Charge transfer with three strictly correlated electrons on 6 sites of a simple cubic lattice

A finite lattice model has three electrons, at most one per site. The sites are A (0,0,0), B (1,0,0), C (1,1,0), D (1,2,0), E (1,0,1), F (1,1,1). The softened Coulomb pair energy 300/√(r² + 4) is rounded to w = 134, 122, 113, 106, 100 at squared distances r² = 1, 2, 3, 4, 5. For 0 ≤ x ≤ 0.8 the mean occupations are ρ = A 0.4, B 0.9 − x, C 0.7, D x, E 0.2 + x, F 0.8 − x. A plan is a mixture of configurations (lists of occupied sites) with these means, and V(x) is the least mean repulsion of any plan.

The pair energies are
    B   C   D   E   F
A 134 122 100 122 113
B     134 106 134 122
C         134 122 134
D             100 122
E                 134

Lower bounds. For a potential u on the sites, let c be the least of repulsion minus summed u over the 20 configurations. Averaging over a plan gives V(x) ≥ c + Σ u_i ρ_i(x), a line of slope u_D + u_E − u_B − u_F. Each u below is optimal at the stated x, and a configuration that attains c is in brackets.
1. At x = 0, u = (29, 53, 50, 0, 29, 29) has c = 390 − 132 = 258 (ABC) and Σuρ = 123.3 − 53x, so V ≥ 381.3 − 53x.
2. At x = 0.8, u = (10, 28, 44, 0, 10, 13) has c = 340 − 38 = 302 (ABD) and Σuρ = 72.4 − 31x, so V ≥ 374.4 − 31x.
3. Lines 1 and 2 cross at x ≈ 0.31, where u = (10, 31, 47, 0, 13, 16) has c = 366 − 70 = 296 (ACE) and Σuρ = 80.2 − 34x, so V ≥ 376.2 − 34x.
4. Lines 1 and 3 cross at x ≈ 0.27, where u = (26, 47, 47, 0, 26, 29) has c = 340 − 73 = 267 (ABD) and Σuρ = 114 − 50x, so V ≥ 381 − 50x.

Upper bounds. At both ends, and wherever the highest line changes, a plan attains it:
x = 0: 0.5 BCF + 0.3 ABF + 0.1 ACE + 0.1 BCE costs 0.5·390 + 0.3·369 + 0.1·366 + 0.1·390 = 381.3.
Lines 1 and 4, x = 0.3/3 = 0.1: 0.5 BCF + 0.2 ABF + 0.2 ACE + 0.1 BDE costs 0.5·390 + 0.2·369 + 0.2·366 + 0.1·340 = 376.
Lines 4 and 3, x = 4.8/16 = 0.3: 0.3 BCF + 0.3 BDE + 0.2 ACE + 0.2 ACF costs 0.3·390 + 0.3·340 + 0.2·366 + 0.2·369 = 366.
Lines 3 and 2, x = 1.8/3 = 0.6: 0.3 BDE + 0.3 CDE + 0.2 ACE + 0.2 ACF costs 0.3·340 + 0.3·356 + 0.2·366 + 0.2·369 = 355.8.
x = 0.8: 0.5 CDE + 0.2 ACE + 0.2 ADE + 0.1 BDE costs 0.5·356 + 0.2·366 + 0.2·322 + 0.1·340 = 349.6.
Mixing neighbouring plans attains it in between, so V is exact throughout. Its greatest sag below its end-to-end chord is 3.41, and relative to that the largest gap was 25% with 2 lines and 15% with 3.

At a kink two potentials are optimal, so their difference stops a combination of counts n from fluctuating:
x | slope | in every optimal plan
0.1 | −53 → −50 | n(DF) − n(B) = 0
0.3 | −50 → −34 | 16n(CD) + 3n(EF) = 19
0.6 | −34 → −31 | n(AD) = 1
For any bias b between −50 and −34, V(x) − bx is least at x = 0.3.